Ranking seven arrangements of HeH₃³⁺ at R = 1.5 bohr

Two electrons (three for doublets and quartets) move in the continuum around fixed charges Z = 2, 1, 1 and 1. In atomic units Ĥ is the sum of h = −∇²/2 − ΣZ/r for each electron and the Coulomb energies among the electrons and among the centres. With R = 1.5, the shapes are:
(a) H(1), He, H(2) and H(3) lie on a line in that order, with spacing R (C∞v)
(b) He, H(1), H(2) and H(3) lie on a line in that order, with spacing R (C∞v)
(c) He, H(1), H(2) and H(3) go round a rectangle, whose side He–H(1) is R and whose side H(1)–H(2) is 5R/4 (Cs)
(d) He, H(1), H(2) and H(3) go round a rectangle, whose side He–H(1) is R and whose side H(1)–H(2) is 3R/2 (Cs)
(e) He, H(1), H(2) and H(3) go round a rectangle, whose side He–H(1) is R and whose side H(1)–H(2) is 2R (Cs)
(f) H(1), He, H(2) and H(3) lie on a line in that order, with spacings R, 2R/3 and R (C∞v)
(g) He, H(1), H(2) and H(3) lie on a line in that order, with spacings R, 2R/3 and R (C∞v)
How are their lowest singlets, triplets, doublets and quartets ordered?

Bounds are rounded outwards (lower ones down, upper ones up). Widths come from the printed bounds.

Each shape's own Coulomb energy, and certified bounds on its lowest one-electron levels, are:

shape | centres' energy | lower bounds on the levels of h
(a) | 1/1.5 + 2·2/1.5 + 1/3 + 2/3 + 1/4.5 ≈ 4.556 | 1σ −3.685, 2σ −2.469, 3σ −1.961
(b) | 2·1/1.5 + 2/1.5 + 1/3 + 2/3 + 2/4.5 ≈ 4.111 | 1σ −3.2941, 2σ −2.5122, 3σ −1.9570
(c) | 1/1.5 + 2/1.5 + 1/1.875 + 2/1.875 + 1/2.401 + 2/2.401 ≈ 4.849 | 1a′ −3.690, 2a′ −2.631, 3a′ −2.298
(d) | 1/1.5 + 2/1.5 + 1/2.25 + 2/2.25 + 1/2.704 + 2/2.704 ≈ 4.443 | 1a′ −3.536, 2a′ −2.505, 3a′ −2.177
(e) | 1/1.5 + 2/1.5 + 1/3 + 2/3 + 1/3.354 + 2/3.354 ≈ 3.894 | 1a′ −3.341, 2a′ −2.261, 3a′ −2.014
(f) | 2/1 + 1/1.5 + 2/1.5 + 1/2.5 + 2/2.5 + 1/4 = 5.45 | 1σ −4.085, 2σ −2.570, 3σ −2.046
(g) | 1/1 + 1/1.5 + 2/1.5 + 1/2.5 + 2/2.5 + 2/4 = 4.7 | 1σ −3.431, 2σ −2.798, 3σ −1.973

The electrons' repulsion is positive, so filling those levels gives a lower bound, called bare. Bazley's bound restores part of the repulsion, by the Cauchy–Schwarz inequality 1/r₁₂ ≥ (Q r₁₂ Q)⁻¹ on a set Q of orbital pairs. Correlated Gaussians give the upper bound. If that lies below Bazley's bound ρ on the next level of the same symmetry (or a later one, if several are treated together), their residual, weighted by the inverse kinetic energy, gives a third lower bound (Temple and Lehmann). The lowest singlet has no node and so is totally symmetric, while for other spins the lower bounds are taken over every symmetry and Gaussians are tried in the likeliest. The leading configurations' weights are uncertified. Energies below include the centres' own, unrounded. Each enclosure's width is divided by the difference between the table's highest and lowest upper bounds, and braces group overlapping enclosures.

singlet | lowest found | bare | Bazley | best enclosure | width
(a) | ¹Σ⁺ (1σ)² 92% | −2.815 | −1.791 | [−1.7243694, −1.7243118] | 0.013%
(b) | ¹Σ⁺ (1σ)² 76% | −2.478 | −1.562 | [−1.521536, −1.521375] | 0.038%
(c) | ¹A′ (1a′)² 89% | −2.531 | −1.572 | [−1.520333, −1.520119] | 0.050%
(d) | ¹A′ (1a′)² 87% | −2.630 | −1.656 | [−1.603324, −1.603104] | 0.051%
(e) | ¹A′ (1a′)² 89% | −2.788 | −1.794 | [−1.720500, −1.720309] | 0.045%
(f) | ¹Σ⁺ (1σ)² 95% | −2.720 | −1.625 | [−1.5590192, −1.5589808] | 0.0090%
(g) | ¹Σ⁺ (1σ)² 78% | −2.162 | −1.329 | [−1.296961, −1.296830] | 0.031%

So (a) < (e) < (d) < (f) < (b) < (c) < (g), with (a) the lowest of these by at least 0.0038118. Of 21 comparisons with the upper bounds, the bare bounds settle 0, Bazley's 16 and the best 21. Without the centres' energy the order is (f) < (c) < (a) < (d) < (g) < (b) < (e).

triplet | lowest found | bare | Bazley | best enclosure | width
(a) | ³Σ⁺ 1σ 2σ 96% | −1.599 | −1.092 | [−1.080959, −1.080740] | 0.030%
(b) | ³Σ⁺ 1σ 2σ 95% | −1.696 | −1.283 | [−1.279968, −1.279859] | 0.015%
(c) | ³A′ 1a′ 2a′ 98% | −1.472 | −0.967 | [−0.959034, −0.958498] | 0.073%
(d) | ³A′ 1a′ 2a′ 98% | −1.599 | −1.145 | [−1.137826, −1.137405] | 0.058%
(e) | ³A′ 1a′ 2a′ 97% | −1.708 | −1.349 | [−1.338982, −1.338665] | 0.043%
(f) | ³Σ⁺ 1σ 2σ 97% | −1.205 | −0.620 | [−0.608928, −0.608657] | 0.037%
(g) | ³Σ⁺ 1σ 2σ 98% | −1.529 | −1.061 | [−1.0511422, −1.0510771] | 0.0089%

So (e) < (b) < (d) < (a) < (g) < (c) < (f), with (e) the lowest of these by at least 0.058697. Of 21 comparisons with the upper bounds, the bare bounds settle 2, Bazley's 21 and the best 21. Without the centres' energy the order is (f) < (c) < (g) < (a) < (d) < (b) < (e).

doublet | lowest found | bare | Bazley | best enclosure | width
(a) | ²Σ⁺ | −5.284 | −3.252 | [−3.1892, −3.1666] | 10%
(b) | ²Σ⁺ | −4.990 | −3.204 | [−3.1553, −3.1368] | 8.4%
(f) | ²Σ⁺ | −5.290 | −3.030 | [−2.9892, −2.9476] | 19%

No doublet was sought for (c), (d), (e) or (g). For the others (a) < (b) < (f), with (a) the lowest of these by at least 0.0113. Of 3 comparisons with the upper bounds, the bare bounds settle 0, Bazley's 2 and the best 3. Without the centres' energy the order is (f) < (a) < (b).

quartet | lowest found | bare | Bazley | best enclosure | width
(a) | ⁴Σ⁺ | −3.560 | −2.224 | [−2.2189, −2.1991] | 3.2%
(b) | ⁴Σ⁺ | −3.653 | −2.427 | [−2.427, −2.4125] | 2.3%
(f) | ⁴Σ⁺ | −3.251 | −1.808 | [−1.8023, −1.7869] | 2.5%

No quartet was sought for (c), (d), (e) or (g). For the others (b) < (a) < (f), with (b) the lowest of these by at least 0.1936. Of 3 comparisons with the upper bounds, the bare bounds settle 0, Bazley's 3 and the best 3. Without the centres' energy the order is (f) < (a) < (b).